Bottom of the lowest band, from local energies, in a base-centred monoclinic lattice with space group Cc

A particle in the infinite continuum has H = −∇² + V, where

V = 5 C₁ + 2 C₂ − 2 C₃
C₁ = cos x cos y
C₂ = cos(x − z) sin y
C₃ = sin 2x

The coordinates are the phases bᵢ·r of the conventional cell's reciprocal basis, so ∇² = ∂x² + 0.5∂x∂z + 1.25∂y² + 1.5∂z², with energies in units of ħ²b₁²/2m. Reciprocal vectors G = (h, j, l) have integer entries with h + j even, and |G|² = h² + 0.5hl + 1.25j² + 1.5l². Bound the least energy E₀, which is measured from V's mean.

Bounds are rounded outwards (lower ones down, upper ones up). Percentages come from the printed numbers.

Term by term V ≥ −(5×1 + 2×1 + 2×1) = −9, and subdividing the cell proves V ≥ v = −6.51. To improve on E₀ ≥ −6.51, write H = (∇ + ∇S)†·(∇ + ∇S) + ε, with S real and periodic. Here ε = V + ∇²S − |∇S|² is the local energy of exp(−S). The first term is nonnegative and annihilates exp(−S), so min ε ≤ E₀ ≤ max ε (Barta).

Build S from C₁, C₂ and C₃. Each symmetrized wave C below has −∇²C = tC, so its coefficient in ∇Cᵢ·∇Cⱼ is that in CᵢCⱼ times (tᵢ + tⱼ − t)/2.

wave | t | size at most
C₁ | 2.25 | 1
C₂ | 3.25 | 1
C₃ | 4 | 1
C₄ = sin x cos y | 2.25 | 1
C₅ = cos 2x | 4 | 1
C₆ = sin(x + z) sin y | 4.25 | 1
C₇ = cos 2y | 5 | 1
C₈ = sin 2y cos z | 6.5 | 1
C₉ = cos(2x − 2z) | 8 | 1
C₁₀ = cos 2x cos 2y | 9 | 1
C₁₁ = cos(2x − z) sin 2y | 9.5 | 1
C₁₂ = sin 3x cos y | 10.25 | 1
C₁₃ = sin(3x − z) sin y | 10.25 | 1
C₁₄ = cos(2x − 2z) cos 2y | 13 | 1
C₁₅ = cos 4x | 16 | 1

C₁² = 1/4 + (1/4) C₅ + (1/4) C₇ + (1/4) C₁₀, so |∇C₁|² = 9/16 + (1/16) C₅ − (1/16) C₇ − (9/16) C₁₀
C₁C₂ = (1/4) C₈ + (1/4) C₁₁, so ∇C₁·∇C₂ = −(1/8) C₈ − (1/2) C₁₁
C₁C₃ = (1/2) C₄ + (1/2) C₁₂, so ∇C₁·∇C₃ = C₄ − C₁₂
C₂² = 1/4 − (1/4) C₇ + (1/4) C₉ − (1/4) C₁₄, so |∇C₂|² = 13/16 − (3/16) C₇ − (3/16) C₉ + (13/16) C₁₄
C₂C₃ = (1/2) C₆ + (1/2) C₁₃, so ∇C₂·∇C₃ = (3/4) C₆ − (3/4) C₁₃
C₃² = 1/2 − (1/2) C₁₅, so |∇C₃|² = 2 + 2 C₁₅

For S = s₁C₁ + s₂C₂ + s₃C₃, ε has mean −0.5625 s₁² − 0.8125 s₂² − 2 s₃², and its terms include C₁ times 5 − 2.25 s₁, C₂ times 2 − 3.25 s₂ and C₃ times −2 − 4 s₃.

The coefficients 20/9, 8/13 and −0.5 would make ∇²S cancel V. Tuned for a term-by-term estimate, S = 0.59 C₁ + 0.61 C₂ gives
ε = −0.4981375 + 3.6725 C₁ + 0.0175 C₂ − 2 C₃ − 0.02175625 C₅ + 0.091525 C₇ + 0.089975 C₈ + 0.06976875 C₉ + 0.19580625 C₁₀ + 0.3599 C₁₁ − 0.30233125 C₁₄.
The waves add up to at most 6.822 in size, so E₀ ≥ −7.33, which is no better than v.

Tuned for the true minimum, S = 0.9 C₁ + 0.35 C₂ − 0.31 C₃ gives
ε = −0.74735625 + 2.975 C₁ + 0.8625 C₂ − 0.76 C₃ + 0.558 C₄ − 0.050625 C₅ + 0.16275 C₆ + 0.07359375 C₇ + 0.07875 C₈ + 0.02296875 C₉ + 0.455625 C₁₀ + 0.315 C₁₁ − 0.558 C₁₂ − 0.16275 C₁₃ − 0.09953125 C₁₄ − 0.1922 C₁₅.
At (0, π, 0), ε ≈ −3.51, and subdivision proves −3.55 ≤ ε ≤ 3.5 everywhere.

Since min ε is concave in S, it can be maximized numerically, and then proved by subdivision. The listed waves join S in order of their terms' sizes in the last ε above. The shortfall is measured from the upper end of −2.632 ≤ E₀ ≤ −2.631, which Ritz's method and a Schur complement give in 484 fully symmetric functions (the ground state is positive, so it has that symmetry).

waves in S | rounded coefficients of C₁, C₂, C₃ | E₀ ≥ | relative shortfall | time
C₁, C₂ and C₃ | 0.90, 0.35, −0.31 | −3.55 | 35% | 52 ms
+ C₄, C₁₂ | 1.0, 0.38, −0.19 | −3.35 | 27% | 0.2 s
+ C₁₀, C₁₁, C₁₅ | 1.3, 0.42, −0.35 | −3.03 | 15% | 0.6 s
+ C₅, C₆, C₇, C₈, C₉, C₁₃, C₁₄ | 1.3, 0.42, −0.36 | −2.89 | 9.8% | 0.8 s
+ 15 more from the previous row's ε | 1.4, 0.41, −0.39 | −2.79 | 6.0% | 0.8 s

The dual of the first row minimizes the energy over densities subject only to the uncertainty relation ⟨−∇²⟩ ≥ (81/64) ⟨C₁⟩²/⟨9/16 + (1/16) C₅ − (1/16) C₇ − (9/16) C₁₀⟩ and those for other mixtures of C₁, C₂ and C₃. These means are uncertified:

mean of | relaxed density | ground state
C₁ | −0.60 | −0.60
C₂ | −0.19 | −0.14
C₃ | 0.64 | 0.43
−∇² | 1.1 | 1.5

Second-order perturbation theory gives −5²×(1/4)/2.25 − 2²×(1/4)/3.25 − 2²×(1/2)/4 ≈ −3.585, which is provably too low, by about 36% of |E₀|.